Anticommuting sets for the transverse-field Ising model on a graph of six sites and six bonds

Each site has a spin ½ with Pauli matrices X, Y, Z, and a string is a product of these. Enclose the lowest eigenvalue E₀ of
  (a) H = −2Z₁Z₂ − 2Z₂Z₃ − Z₃Z₄ − Z₃Z₅ − 2Z₄Z₆ − 2Z₅Z₆ − 5X₁ − X₂ − X₃ − X₄ − X₅ − X₆
  (b) H = −2Z₁Z₂ − 2Z₂Z₃ − Z₃Z₄ − Z₃Z₅ − 2Z₄Z₆ − 2Z₅Z₆ − X₁ − 2X₂ − X₃ − 2X₄ − 2X₅ − X₆

Bounds are rounded outwards (lower ones down, upper ones up). Percentages come from the rounded numbers as printed.

(a) Giving each term its own lowest eigenvalue, E₀ ≥ −20. These terms anticommute:
  Z₁Z₂ with X₁, X₂
  Z₂Z₃ with X₂, X₃
  Z₃Z₄ with X₃, X₄
  Z₃Z₅ with X₃, X₅
  Z₄Z₆ with X₄, X₆
  Z₅Z₆ with X₅, X₆
A sum Σ aP of mutually anticommuting strings squares to Σ a², so it is at least −√(Σ a²). Splitting the terms into such groups,
  −5X₁ − 2Z₁Z₂ ≥ −√(25 + 4) = −√29
  −X₂ − 2Z₂Z₃ ≥ −√(1 + 4) = −√5
  −X₃ − Z₃Z₄ ≥ −√(1 + 1) = −√2
  −X₄ − 2Z₄Z₆ ≥ −√(1 + 4) = −√5
  −X₅ − Z₃Z₅ ≥ −√(1 + 1) = −√2
  −X₆ − 2Z₅Z₆ ≥ −√(1 + 4) = −√5
and E₀ ≥ −2√2 − 3√5 − √29 ≥ −14.9218.

Putting a = ⟨P⟩ gives Σ⟨P⟩² ≤ 1 on any such set. These inequalities can be added with weights, even where the sets overlap. The weighted sets
  9 × {Z₁Z₂, X₁}
  3 × {Z₂Z₃, X₂}
  1 × {Z₂Z₃, X₃}
  2 × {Z₃Z₄, X₃}
  2 × {Z₃Z₅, X₅}
  3 × {Z₄Z₆, X₄}
  1 × {Z₄Z₆, X₆}
  2 × {Z₅Z₆, X₅}
  2 × {Z₅Z₆, X₆}
add up to 9⟨Z₁Z₂⟩² + 4⟨Z₂Z₃⟩² + 2⟨Z₃Z₄⟩² + 2⟨Z₃Z₅⟩² + 4⟨Z₄Z₆⟩² + 4⟨Z₅Z₆⟩² + 9⟨X₁⟩² + 3⟨X₂⟩² + 3⟨X₃⟩² + 3⟨X₄⟩² + 4⟨X₅⟩² + 3⟨X₆⟩² ≤ 25. By Cauchy–Schwarz, with each squared coupling divided by its coefficient in that sum,
  ⟨H⟩² ≤ 25·(4/9 + 4/4 + 1/2 + 1/2 + 4/4 + 4/4 + 25/9 + 1/3 + 1/3 + 1/3 + 1/4 + 1/3) = 7925/36,
so E₀ ≥ −14.8371.

For an upper bound, take these blocks side by side (unnormalized, with Z = 1 on ↑):
  6|↑↑⟩ + |↑↓⟩ + 4|↓↑⟩ + |↓↓⟩ on sites 1 and 2, with ⟨X₁⟩ = ⟨Z₂⟩ = 25/27, ⟨X₂⟩ = ⟨Z₁Z₂⟩ = 10/27
  6|↑↑⟩ + |↑↓⟩ + |↓↑⟩ on sites 3 and 4, with ⟨X₃⟩ = ⟨X₄⟩ = 6/19, ⟨Z₃⟩ = ⟨Z₄⟩ = 18/19, ⟨Z₃Z₄⟩ = 17/19
  7|↑↑⟩ + |↑↓⟩ + |↓↑⟩ on sites 5 and 6, with ⟨X₅⟩ = ⟨X₆⟩ = 14/51, ⟨Z₅⟩ = ⟨Z₆⟩ = 49/51, ⟨Z₅Z₆⟩ = 47/51
A term's mean is the product of its parts' means in the blocks. This gives ⟨H⟩ = −2·(10/27) − 2·(25/27)·(18/19) − 17/19 − (18/19)·(49/51) − 2·(18/19)·(49/51) − 2·(47/51) − 5·(25/27) − 10/27 − 6/19 − 6/19 − 14/51 − 14/51 = −7256/513 ≤ −14.1442.

Hence −14.8371 ≤ E₀ ≤ −14.1442, a gap of 4.9% of the trial energy's depth below the spectrum's mean (at 0). Numerically (uncertified) E₀ ≈ −14.2485, so the lower bound has 85% of the slack. In the numerical ground state the sets have Σ⟨P⟩² ≈ 1.00, 0.94, 0.83, 0.87, 0.90, 0.94, 0.89, 0.94, 0.89. Equality in the bound would need, among other things, ⟨X₆⟩ ≈ 0.56, ⟨X₃⟩ ≈ 0.56 and ⟨X₄⟩ ≈ 0.56, where that state has 0.31, 0.32 and 0.37.

(b) Term by term, E₀ ≥ −19. Grouping the terms,
  −X₁ − 2Z₁Z₂ ≥ −√(1 + 4) = −√5
  −2X₂ − 2Z₂Z₃ ≥ −√(4 + 4) = −2√2
  −X₃ − Z₃Z₄ ≥ −√(1 + 1) = −√2
  −2X₄ − 2Z₄Z₆ ≥ −√(4 + 4) = −2√2
  −2X₅ − 2Z₅Z₆ ≥ −√(4 + 4) = −2√2
  −Z₃Z₅ − X₆ ≥ −2 (term by term)
and E₀ ≥ −2 − 7√2 − √5 ≥ −14.1356.

The weighted sets
  3 × {Z₁Z₂, X₁}
  3 × {Z₁Z₂, X₂}
  4 × {Z₂Z₃, X₂}
  2 × {Z₂Z₃, X₃}
  3 × {Z₃Z₄, X₄}
  1 × {Z₃Z₅, X₃}
  2 × {Z₃Z₅, X₅}
  4 × {Z₄Z₆, X₄}
  2 × {Z₄Z₆, X₆}
  5 × {Z₅Z₆, X₅}
  1 × {Z₅Z₆, X₆}
add up to 6⟨Z₁Z₂⟩² + 6⟨Z₂Z₃⟩² + 3⟨Z₃Z₄⟩² + 3⟨Z₃Z₅⟩² + 6⟨Z₄Z₆⟩² + 6⟨Z₅Z₆⟩² + 3⟨X₁⟩² + 7⟨X₂⟩² + 3⟨X₃⟩² + 7⟨X₄⟩² + 7⟨X₅⟩² + 3⟨X₆⟩² ≤ 30. By Cauchy–Schwarz,
  ⟨H⟩² ≤ 30·(4/6 + 4/6 + 1/3 + 1/3 + 4/6 + 4/6 + 1/3 + 4/7 + 1/3 + 4/7 + 4/7 + 1/3) = 1270/7,
so E₀ ≥ −13.4696.

For an upper bound, take these blocks side by side:
  4|↑↑⟩ + |↑↓⟩ + |↓↑⟩ + |↓↓⟩ on sites 1 and 2, with ⟨X₁⟩ = ⟨X₂⟩ = 10/19, ⟨Z₂⟩ = ⟨Z₁Z₂⟩ = 15/19
  7|↑↑⟩ + 2|↑↓⟩ + |↓↑⟩ on sites 3 and 5, with ⟨X₃⟩ = 7/27, ⟨Z₃⟩ = 26/27, ⟨X₅⟩ = 14/27, ⟨Z₅⟩ = 23/27, ⟨Z₃Z₅⟩ = 22/27
  6|↑↑⟩ + |↑↓⟩ + 2|↓↑⟩ + |↓↓⟩ on sites 4 and 6, with ⟨X₄⟩ = 13/21, ⟨Z₄⟩ = ⟨Z₄Z₆⟩ = 16/21, ⟨X₆⟩ = 8/21, ⟨Z₆⟩ = 19/21
This gives ⟨H⟩ = −2·(15/19) − 2·(15/19)·(26/27) − (26/27)·(16/21) − 22/27 − 2·(16/21) − 2·(23/27)·(19/21) − 10/19 − 2·(10/19) − 7/27 − 2·(13/21) − 2·(14/27) − 8/21 ≤ −12.2074.

Hence −13.4696 ≤ E₀ ≤ −12.2074, a gap of 10% of the trial energy's depth below the spectrum's mean (at 0). Numerically E₀ ≈ −12.4649, so the lower bound has 80% of the slack. In the ground state the sets have Σ⟨P⟩² ≈ 0.91, 0.83, 0.89, 0.76, 0.88, 0.67, 0.88, 0.94, 0.75, 0.94, 0.75. Equality in the bound would need, among other things, ⟨X₃⟩ ≈ 0.74, ⟨X₆⟩ ≈ 0.74 and ⟨X₂⟩ ≈ 0.64, where that state has 0.44, 0.46 and 0.57.